Bounds on the lowest ²E and ⁴A₂ levels of three electrons on charges 1, 1, 1, 1 and 1/2 (centred tetrahedron, R = 2 bohr)

Three electrons move in the continuum around fixed point charges: X(2), X(3), X(4) and X(5) form a regular tetrahedron, at a distance R from X(1) at its centre, where R = 2. In atomic units Ĥ = h₁ + h₂ + h₃ + 1/r₁₂ + 1/r₁₃ + 1/r₂₃, with h = −∇²/2 − 1/r_X(1) − 1/r_X(2) − 1/r_X(3) − 1/r_X(4) − (1/2)/r_X(5). Energies omit the Coulomb energy among the centres, (1/2)/2 + 3·1/2 + 3·(1/2)/3.266 + 3·1/3.266 ≈ 3.128. The point group is C3v, with X(1) at (0, 0, 0.22), X(2) at (0.94, 1.63, −0.44) and X(5) at (0, 0, 2.22) and the others placed by symmetry. In each of the sectors ²E (transforming like x) and ⁴A₂ (transforming like y(3x² − y²)), the levels are E₀ ≤ E₁ ≤ …, with each multiplet counted once. Enclose E₀.

Bounds are rounded outwards (lower ones and ρ down, upper ones up). Percentage gaps come from the printed numbers.

The simplest bound unites the centres. With the hydrogen-like g_A = −∇²/2 − 4.5/r_A, h = (2/9)g_X(1) + (2/9)g_X(2) + (2/9)g_X(3) + (2/9)g_X(4) + (1/9)g_X(5), so dropping the repulsion and filling each g's shells gives at least −22.78125 for doublets (1s² 2s) and −15.1875 for quartets (1s 2s 2p). The states of h below −0.53 are counted by the eigenvalues above 1 of its Birman–Schwinger kernel. Expanding that in 1425 Sturmians, with a bound on the rest, shows that eigenvalue number 27 is at most 0.959, so there are only 26: 9×a₁ + 8×e + a₂. Gaussian orbitals |i⟩ approximate those, and 2×a₁ + 2×e more allow for correlation. Bounds on their residuals prove h ≥ Σ eᵢ|i⟩⟨i| − 0.53(1 − P), where P projects on all 32. These are the main ones used below, with their radius about the centre of charge, their mean inverse distance from each kind of centre (which shows where they sit) and their e:

orbital | √⟨r²⟩ | ⟨1/r_X(1)⟩ | ⟨1/r_X(2)⟩ | ⟨1/r_X(5)⟩ | e
1a₁ | 1.45 | 1.08 | 0.53 | 0.45 | −2.2410
1e | 2.19 | 0.53 | 0.61 | 0.33 | −1.6574
2a₁ | 2.25 | 0.63 | 0.46 | 0.55 | −1.4641
2e | 2.9 | 0.42 | 0.41 | 0.33 | −1.0451
3e | 3.2 | 0.37 | 0.34 | 0.34 | −0.9308

Without repulsion a configuration has its bare energy, the sum of its e. Bazley's projection restores part of the repulsion: by Cauchy–Schwarz, 1/r₁₂ is at least the operator that is (Q r₁₂ Q)⁻¹ on a set Q of orbital pairs and 0 elsewhere. One use of it is to split Ĥ into pairs, as half the sum of hᵢ + hⱼ + 2/rᵢⱼ. Each term is then above −3.147 (³E) as a triplet and −3.406 (¹A₁) as a singlet. That gives (3/4)(−3.147 − 3.406) ≥ −4.915 for doublets, which have on average 3/2 pairs of each kind, and (3/2)(−3.147) ≥ −4.721 for quartets, whose three pairs are all triplets. With the three projected repulsions kept together, a state with an electron outside P is only known to lie above the other two electrons' bound plus that electron's −0.53. That is a ceiling on the bounds, at −3.894 − 0.53 = −4.424 for doublets and −3.510 − 0.53 = −4.040 for quartets. With all pairs in Q, the sectors with the lowest bounds are:

sector | lowest configuration | bare | configurations | E₀ ≥
²E | (1a₁)² 1e | −2.2410 − 2.2410 − 1.6574 = −6.1394 | 3640 | −4.756
²A₁ | (1a₁)² 2a₁ | −2.2410 − 2.2410 − 1.4641 = −5.9461 | 1981 | −4.573
²A₂ | 1a₁ (1e)² | −2.2410 − 1.6574 − 1.6574 = −5.5558 | 1651 | ceiling
⁴A₂ | 1a₁ (1e)² | −2.2410 − 1.6574 − 1.6574 = −5.5558 | 825 | −4.466
⁴E | 1a₁ 1e 2a₁ | −2.2410 − 1.6574 − 1.4641 = −5.3625 | 1650 | −4.258
⁴A₁ | 1a₁ 1e 2e | −2.2410 − 1.6574 − 1.0451 = −4.9435 | 835 | ceiling

The next bare energies in ²E are 1a₁ (1e)² at −5.5558, (1a₁)² 2e at −5.5271 and (1a₁)² 3e at −5.4128. The next bare energies in ⁴A₂ are 1a₁ 1e 2e at −4.9435, 1a₁ 1e 3e at −4.8292 and (1e)² 2a₁ at −4.7789. With Q limited to pairs of the lowest orbitals (44 s in all), the ceiling and the first two levels' bounds are:

orbitals | ²E ceiling | E₀ ≥ | E₁ ≥ | ⁴A₂ ceiling | E₀ ≥ | E₁ ≥
3 | −4.465 | −4.997 | −4.980 | −4.236 | −4.578 | −4.508
4 | −4.459 | −4.974 | −4.860 | −4.062 | −4.577 | −4.508
5 | −4.442 | −4.957 | −4.842 | −4.054 | −4.569 | −4.500
8 | −4.440 | −4.841 | −4.784 | −4.051 | −4.488 | −4.452
13 | −4.436 | −4.773 | −4.524 | −4.045 | −4.477 | −4.133
18 | −4.434 | −4.770 | −4.518 | −4.044 | −4.475 | −4.128
26 | −4.433 | −4.768 | ceiling | −4.043 | −4.473 | ceiling
29 | −4.428 | −4.760 | ceiling | −4.041 | −4.468 | ceiling
32 | −4.424 | −4.756 | ceiling | −4.040 | −4.466 | ceiling

For a normalized ψ of K symmetrized correlated Gaussians, λ = ⟨Ĥ⟩ is an upper bound and r = (Ĥ − λ)ψ is the residual. If λ < ρ ≤ E₁, then (Ĥ − E₀)(Ĥ − ρ) ≥ 0, which gives Temple's E₀ ≥ λ − ‖r‖²/(ρ − λ). Even with half its kinetic energy, h is certified to stay above −2.9. So with T the electrons' kinetic energy and any s > 0, Ĥ + c ≥ (T + s)/2 for c = 8.7 + s/2. Dividing the product by Ĥ + c discounts the residual's short wavelengths, and gives the weighted bound E₀ ≥ λ − μ(ρ + c)/(ρ − λ) for a certified μ ≥ 2⟨r|(T + s)⁻¹|r⟩. Both norms are rounded up far enough to cover the rounding of λ.

²E has ρ = −4.424, s = 2 and c = 9.7:

K | λ | ‖r‖² | μ | Temple's bound | weighted bound | seconds
1 | −4.478 | 1.32 | 0.292 | −29.0 | −33.008 | 0.3
2 | −4.602 | 1.24 | 0.178 | −11.57 | −9.878 | 0.5
4 | −4.655 | 0.942 | 0.0935 | −8.74 | −6.791 | 1.1
8 | −4.690 | 0.773 | 0.0431 | −7.60 | −5.545 | 2.9
16 | −4.705 | 0.515 | 0.0202 | −6.54 | −5.085 | 7.1
32 | −4.713 | 0.346 | 0.00857 | −5.92 | −4.870 | 22
64 | −4.7164 | 0.210 | 0.00297 | −5.435 | −4.7700 | 78

In the last row ρ − λ = 0.2924, so the weighted bound subtracts 0.00297·5.276/0.2924 ≤ 0.0536.

⁴A₂ has ρ = −4.04, s = 2 and c = 9.7:

K | λ | ‖r‖² | μ | Temple's bound | weighted bound | seconds
1 | −4.296 | 1.29 | 0.207 | −9.34 | −8.873 | 0.2
2 | −4.380 | 1.07 | 0.0988 | −7.53 | −6.025 | 0.3
4 | −4.421 | 0.770 | 0.0406 | −6.45 | −5.025 | 0.8
8 | −4.436 | 0.594 | 0.0187 | −5.94 | −4.704 | 2.3
16 | −4.4434 | 0.338 | 0.00657 | −5.282 | −4.5356 | 6.4
32 | −4.4461 | 0.202 | 0.00186 | −4.944 | −4.4721 | 25
64 | −4.44685 | 0.112 | 0.000487 | −4.723 | −4.45363 | 100

In the last row ρ − λ = 0.40685, so the weighted bound subtracts 0.000487·5.66/0.40685 ≤ 0.00678.

Here are the lower bounds together. In brackets is each one's gap to the best upper bound, relative to the ionization energy (the ion's ground energy, from a separate trial function, less this level's upper bound: −3.870 + 4.716 = 0.846 for ²E) and the mean electron repulsion (1.033 for ⁴A₂).

method | ²E | ⁴A₂
united centres | −22.782 (2135%) | −15.188 (1040%)
bare | −6.1394 (168%) | −5.5558 (107%)
pairs | −4.915 (23%) | −4.721 (27%)
Bazley, 32 orbitals | −4.756 (4.7%) | −4.466 (1.9%)
Temple | −5.435 (85%) | −4.723 (27%)
weighted | −4.7700 (6.3%) | −4.45363 (0.66%)
E₀ ∈ | [−4.756, −4.7164] | [−4.45363, −4.44685]

⁴A₂ − ²E is in [0.26277, 0.30915], and the first row whose bound on ⁴A₂ proves that order is "Bazley, 32 orbitals". Adding at most 3.128 for the centres puts ²E below −1.588, at least 0.088 below separated centres with one 1s electron on a charge 1, one 1s electron on another charge 1 and one 1s electron on another charge 1 (−1/2 − 1/2 − 1/2 = −1.5), which is not the only way to break up. Adding at least 3.127 for the centres puts ⁴A₂ above −1.327, at least 0.173 above separated centres with one 1s electron on a charge 1, one 1s electron on another charge 1 and one 1s electron on another charge 1. The lowest doublet is ²E, as the same methods give ²A₁ ≥ −4.573 and at least −4.424 in every other sector. The lowest quartet is ⁴A₂, as the same methods give ⁴E ≥ −4.258 and at least −4.040 in every other sector. The last trial functions have these means, which are not bounds (Σ runs over the electrons or their pairs, and equivalent centres are averaged):

state | kinetic energy | r₁₂ | Σ1/rᵢⱼ | Σ1/r_X(1) | Σ1/r_X(2) | Σ1/r_X(5)
²E | 1.729 | 2.92 | 1.241 | 2.195 | 1.637 | 1.158
⁴A₂ | 2.065 | 3.27 | 1.033 | 1.882 | 1.711 | 1.057